Size consistency of a 2-RDM bound: 4 electrons in 4 orbitals of SeO at 2.25 Å, far from one Ge–H σ bond and one unpaired electron of the radical [OH][GeH2]

A. SeO, with its nuclei 2.25 Å apart along z. We keep 4 electrons in 4 localized ROHF/def2-SVP orbitals of the triplet, and freeze the other 38. Filled in the mean field: 1 = σ(Se–O). Half filled: 2 = πx*(Se–O), 3 = πy*(Se–O). Empty: 4 = σ*(Se–O).

B. The radical GeH₃O (SMILES [OH][GeH2]). Bond lengths in Å: Ge–H4 1.57. We keep 3 electrons in 3 atom-centred combinations of ROHF/def2-SVP orbitals of the doublet, and freeze the other 40. They are 5 = sp(Ge→H4), 6 = s(H4), 7 = sp(Ge).

H = Σ h_pq E_pq + ½ Σ (pq|rs)(E_pq E_rs − δ_qr E_ps), where E_pq = a_p†a_q + b_p†b_q, and a and b annihilate up and down electrons. Our bounds are for this finite model, defined by these rounded integrals, with h_pq = h_qp, (pq|rs) = (qp|rs) = (rs|pq) and all others zero. All energies are in millihartree.
h11 = −1837, h22 = −1588, h33 = −1588, h44 = −1489, h55 = −1020, h66 = −1131, h77 = −884, h14 = 199, h56 = −302, h57 = −103, h67 = 54
(11|11) = 521, (11|22) = 391, (11|33) = 391, (11|44) = 465, (22|22) = 397, (22|33) = 364, (22|44) = 384, (33|33) = 397, (33|44) = 384, (44|44) = 447, (55|55) = 472, (55|66) = 381, (55|77) = 328, (66|66) = 754, (66|77) = 234, (77|77) = 408
(12|12) = 14, (13|13) = 14, (14|14) = 169, (23|23) = 17, (24|24) = 19, (34|34) = 19, (56|56) = 12, (57|57) = 26, (67|67) = 5
(11|14) = −106, (22|14) = −48, (33|14) = −48, (44|14) = −76, (55|56) = 22, (55|57) = 14, (55|67) = −9, (66|56) = 15, (66|57) = −4, (66|67) = −28, (77|56) = −6, (77|57) = 17, (77|67) = 12
(12|24) = −2, (13|34) = −2, (56|67) = −4, (57|67) = −2

A and B are so far apart that they don't interact, but we treat them as one system, with one electron added, so N = 8. Does the error of a lower bound add over the two, and how cheaply can we bound the energy E of the lowest singlet to within 0.2, using no density matrix that covers a whole molecule? The variational 2-RDM (two-electron reduced density matrix) lower bound, or bootstrap, is a semidefinite program. Its unknowns are the one- and two-body moments (expectation values), and it minimizes ⟨H⟩ under conditions that the true state meets. The moments that it finds, the minimizer, need not be those of any state. They can be taken real, and averaged over spin rotations, the changes of orbitals' signs that leave H unchanged and a common phase of A's orbitals. We start with the sum rules ⟨N⟩ = 8, ⟨E_pq N⟩ = 8⟨E_pq⟩ and ⟨S²⟩ = 0, and with ⟨O†O⟩ ≥ 0 for every O that removes two electrons (the P condition), adds two (Q) or moves one (G). At each step we try further conditions, going on to larger ones, up to a limit, if none gains much. We shortlist them by their results, and from that list keep the cheapest that meets the target, or else the cheapest that gains at least nine tenths as much as the best.

For orbital 1, say, α1 = a1†a1, β1 = b1†b1, α1′ = 1 − α1, n1 = E11, m1 = 2 − n1, q1 = n1 − 1, S1 is its spin, and z1 and s1 project on zero and single occupation. A configuration lists the number of electrons in each orbital. The upper bound comes from a trial state, here an equal mixture of the two degenerate lowest singlet eigenvectors, at −7148.145. Its main configurations, with their weights rounded down, are 2210111 26.1%, 2120111 26.1%, 2210021 10.6%, 2120021 10.6%, 2210201 7.2%, 2120201 7.2%. Numbers are computed in floating point unless they are called proved. Proved bounds are rounded outwards. Unproved energies and gains can be off by 1 in their last digit, as we round them so that they add up. Working uses the printed numbers, an expectation value given without working uses the unrounded moments, and a 0 may be a small number rounded.

The best way to share the electrons is A with 5 electrons and spin ½, at −4559.5254, and B with 3 electrons and spin ½, at −2588.6194. On each alone, P, Q and G leave gaps of 0.405 and 0.015, which add up to 0.420. H has no terms that link A and B, so equally good minimizers can differ in the moments that do, and a difference or violation there may cost no energy.

Step 1. P, Q and G give −7155.505, which leaves a gap of 7.360. We show a few of the moments, rounded, in units of 10⁻⁴. We mostly pick ones that differ a lot from the trial state's, or that a test below depends on.
moment | meaning | trial state | minimizer
q7 | excess electrons in sp(Ge) of B | −291 | 741
s7 | sp(Ge) of B singly occupied | 9595 | 8681
q2q3 | excess electrons in πx*(Se–O) of A times excess electrons in πy*(Se–O) of A | 0 | −1341
q3n4 | excess electrons in πy*(Se–O) of A times electrons in σ*(Se–O) of A | 705 | 500
q5q7 | excess electrons in sp(Ge→H4) of B times excess electrons in sp(Ge) of B | −254 | −679
E75 | an electron from sp(Ge→H4) of B to sp(Ge) of B | 1875 | 2094
E65q7 | an electron from sp(Ge→H4) of B to s(H4) of B, times excess electrons in sp(Ge) of B | −151 | 953
Against the trial state, the minimizer changes the terms of H that move no electrons by −14.66. Among the others, it saves most on moving an electron from sp(Ge→H4) of B to sp(Ge) of B (−2.55), then an electron from s(H4) of B to sp(Ge) of B (−2.20), then a pair from πx*(Se–O) of A to πy*(Se–O) of A (−1.53).

From the trial state to the minimizer, A's mean number of electrons goes 5.0000 → 4.8712, its variance 0.0000 → 0.0132 and its squared spin 0.7500 → 0.6678. A's energy changes by −5.0437, and B's by −2.3167.

At each step we separately build a bound on each molecule's own energy, and may reserve a numbered test for one of them, even if other kinds of test promise more. To find the other numbered tests, we scan thousands of simple inequalities at the minimizer, and pick a few that it breaks, favouring short ones with a large estimated gain.

(1) X = q5 + q6 + q7, the electrons in molecule B less 3, takes integer values, so X² ≥ X.
⟨X⟩ = ⟨q5 + q6 + q7⟩ = −499 + 1046 + 741 = 1288
⟨X²⟩ = ⟨3 − s5 − s6 − s7 + 2 q5q6 + 2 q5q7 + 2 q6q7⟩ = 30000 − 5961 − 6170 − 8681 + 2(−3534) + 2(−679) + 2(−232) = 298
⟨½X(X − 1)⟩ = ½(298) − ½(1288) = −495, which is impossible. The trial state gives 0.

Erdahl's T1 condition is ⟨O†O + OO†⟩ ≥ 0 for any sum O of products of three annihilators. The three-body terms cancel.
(2) This tests the amplitude for moving an electron from sp(Ge→H4) of B to s(H4) of B with the T1 operators u = a5a7b7, v = a6a7b7 and w = a5b5a7, writing (u,v) for ⟨u†v + vu†⟩.
(u,u) = ⟨α5α7β7 + α5′α7′β7′⟩ = ⟨½ − ½ s7 + ½ q5q7⟩ = 5000 − ½(8681) + ½(−679) = 320
(v,v) = ⟨α6α7β7 + α6′α7′β7′⟩ = ⟨½ − ½ s7 + ½ q6q7⟩ = 5000 − ½(8681) + ½(−232) = 543.5
(w,w) = ⟨α5β5α7 + α5′β5′α7′⟩ = ⟨½ − ½ s5 + ½ q5q7⟩ = 5000 − ½(5961) + ½(−679) = 1680
(u,v) = ⟨−a6†a5 + a6†a5α7 + a6†a5β7⟩ = ⟨½ E65q7⟩ = ½(953) = 476.5
(u,w) = ⟨b7†b5 − b7†b5α5 − b7†b5α7⟩ = ⟨−½ E75n7 + ½ E75m5⟩ = −½(986) + ½(1121) = 67.5
(v,w) = ⟨−a6†b7†b5a5⟩ = ⟨−½ E65E75⟩ = −½(1179) = −589.5
For O = 3u − 3v − w, (O,O) = 9(320) + 9(543.5) + 1680 − 18(476.5) − 6(67.5) + 6(−589.5) = −3067.5, which is impossible. The trial state gives 843.

(3) Let F be the part of H on molecule A.
Diagonalizing it for each number of electrons and spin that can occur there, and rounding down to eighths, shows that F is at least: (0, 0) 0, (1, ½) −1927.375, (2, 0) −3212, (2, 1) −3107.25, (3, ½) −4020.125, (3, 3/2) −3944.25, (4, 0) −4458.75, (4, 1) −4491.875, (4, 2) −4375, (5, ½) −4559.625, (5, 3/2) −4466.125, (6, 0) −4289.375, (6, 1) −4171.125, (7, ½) −3536.875, (8, 0) −2230.
With X = n1 + n2 + n3 + n4 − 5, it follows that F ≥ L = −4559.875 − 68 X. This is a subsystem constraint.
As plain numbers, the minimizer has ⟨F⟩ = −4564.57 and ⟨X⟩ = −0.1288, so ⟨F − L⟩ = −4564.57 + 4559.875 + 68(−0.1288) ≈ −13.45, which is impossible. The trial state gives 0.35.

T2 is like T1, but for products of a creator followed by two annihilators. T2′ extends T2 by letting each of its two squares add its own single annihilators, on any of the same orbitals, to O. Braces limit O to some orbitals. Three sets in braces give the orbitals for each of O's three factors. Doublet or quartet limits O to that spin.
A condition's cost is its number of Lagrange multipliers: one for an equation or inequality, and r(r + 1)/2 for each spin block with r rows, which makes 3724 for P, Q and G. Its least eigenvalue is that of its matrix at the current minimizer, in the moments' units, with a row for each distinct product of operators. Its gain is the rise in the bound when we add it and solve again.
We usually include T1 or T2 on one whole molecule, drawn at random. To search for good orbitals for another condition, we estimate the gains of many choices, solve with up to three of the most promising, and list the best. Other candidates may just take the orbitals of a numbered test. In all we solve with 15 conditions, and list 10.
condition | cost | least eigenvalue | gain
(3) alone | 1 | – | 6.766
(1) alone | 1 | – | 6.804
T1 on {7}{5,6}{5,7} | 16 | −216 | 6.644
(1) for every choice of orbitals | 35 | – | 6.804
T1 on {5,6,7} | 37 | −231 | 6.925
T2′ on {7}†{1,4}{1,4} | 56 | −264 | 0.535
T2′ on {5,6,7} | 606 | −43 | 1.651
T1 on {1,4,7}{5,6,7}{1,4,6,7} | 616 | −228 | 6.667
doublet T1 on {1,4,7}{5,6,7}{1,4,5,6} | 666 | −228 | 6.265
T1 on {1,4,5,6,7} | 875 | −231 | 6.970
We keep (1) alone, and the gap falls to 0.556.

Step 2.
moment | meaning | trial state | minimizer
m1n4 | holes in σ(Se–O) of A times electrons in σ*(Se–O) of A | 2757 | 2795
S4·S7 | spin correlation of σ*(Se–O) of A and sp(Ge) of B | 13 | −60
S5·S7 | spin correlation of sp(Ge→H4) of B and sp(Ge) of B | −128 | −57
E41 | an electron from σ(Se–O) of A to σ*(Se–O) of A | 1196 | 1200
E21² | a pair from σ(Se–O) of A to πx*(Se–O) of A | 117 | 167

A's mean number of electrons goes 5.0000 → 4.9993, its variance 0.0000 → 0.0007 and its squared spin 0.7500 → 0.7573. A's energy changes by −0.5305, and B's by −0.0256.

(4) This tests the amplitude for moving a pair from σ(Se–O) of A to πx*(Se–O) of A with the T1 operators u = a1b1a4, v = a2b2a4 and w = a3b3a4.
(u,u) = ⟨α1β1α4 + α1′β1′α4′⟩ = ⟨½ n4 + z1 − ½ m1n4⟩ = 25
(v,v) = ⟨α2β2α4 + α2′β2′α4′⟩ = ⟨½ − ½ q2 − ½ s2 + ½ q2n4⟩ = 344
(w,w) = ⟨α3β3α4 + α3′β3′α4′⟩ = ⟨½ − ½ q3 − ½ s3 + ½ q3n4⟩ = 344
(u,v) = ⟨a2†b2†b1a1⟩ = ⟨½ E21²⟩ = 83
(u,w) = ⟨a3†b3†b1a1⟩ = ⟨½ E31²⟩ = 83
(v,w) = ⟨a3†b3†b2a2⟩ = ⟨½ E32²⟩ = 11
For O = 5u − v − w, (O,O) = 25(25) + 344 + 344 − 10(83) − 10(83) + 2(11) = −325, which is impossible. The trial state gives 80.

(5) An odd number of electrons in molecule B leaves a net spin. With Y = q5 + q6 + q7 and T = S5 + S6 − S7, Y + 2Tz is odd, so its square is at least 1, and averaging over rotations gives 3Y² + 4T² ≥ 3.
⟨Y²⟩ = ⟨3 − s5 − s6 − s7 + 2 q5q6 + 2 q5q7 + 2 q6q7⟩ = 30000 − 5868 − 5962 − 9593 + 2(−3885) + 2(−253) + 2(−147) = 7
⟨T²⟩ = ⟨¾ s5 + ¾ s6 + ¾ s7 + 2 S5·S6 − 2 S5·S7 − 2 S6·S7⟩ = ¾(5868) + ¾(5962) + ¾(9593) + 2(−4285) − 2(−57) − 2(94) ≈ 7423
⟨3Y² + 4T² − 3⟩ = 3(7) + 4(7423) − 30000 = −287, which is impossible. The trial state gives 60. Mixing in 287/347 ≈ 83% of the trial state would repair it, so alone it can close at most that much of the gap.

We can ask that a few orbitals have a positive reduced density matrix, with only the electron numbers and spins that the other orbitals can complete. Its higher moments are new unknowns, shared with any other condition on those orbitals. A density matrix has a row for each allowed state. Higher moments are chosen to make the least eigenvalue as large as possible, even where kept conditions share them.
We solve with 19 conditions, and list 11.
condition | cost | least eigenvalue | gain
(5) alone | 1 | – | 0.041
(4) with any coefficients | 6 | −12 | 0.093
T1 on {5,7}{6,7}{6,7} | 22 | −28 | 0.126
(5) for every choice of orbitals | 105 | – | 0.041
density matrix of {1,4,7} | 105 | −13 | 0.171
T1 on {1,2,3,4} | 220 | −59 | 0.327
doublet T2 on {5,6,7}†{6,7}{5,6,7} | 300 | −33 | 0.130
doublet T1 on {1,6,7}{1,4,5,7}{1,4,6,7} | 630 | −111 | 0.181
T2′ on {1,4,5,6}†{1,4}{1,7} | 819 | −139 | 0.177
T1 on {1,4,5,6,7} | 875 | −112 | 0.194
T2 on {1,2,3,4} | 2380 | −78 | 0.393
We keep T2 on {1,2,3,4}, and the gap falls to 0.163.

In place of our additions, the density matrices of {1,2,3,4} and {5,6,7} would treat each molecule exactly, cost 1007 and leave 0.000. Since H conserves A's number of electrons, we could also fix it with further sum rules, and take the least of the bounds for all possible numbers. For those nearest the trial state's, P, Q and G alone then give −7014.158 for 4, −7148.618 for 5 and −6532.403 for 6.

Our two additions cost 2381, and meet the target. Leaving out each addition in turn would lose 6.455 and 0.393. For comparison, P, Q and G would leave 0.135 with all of T1 at a cost of 6958, or 2.438 with all of T2′ at a cost of 74781.

For the conditions that we kept, the Lagrange multipliers write H as a constant plus terms with nonnegative expectation values (a sum-of-squares certificate, too long to print). Rounding them and the trial state, checking in exact arithmetic and rounding the result outwards proves −7148.309 ≤ E ≤ −7148.144.
Evaluating the certificate in the trial state shows where the remaining gap is, rounded so as to add up: 0.040 in P, 0.017 in Q, 0.087 in G and 0.019 in T2 on {1,2,3,4}. The other condition has under 0.001.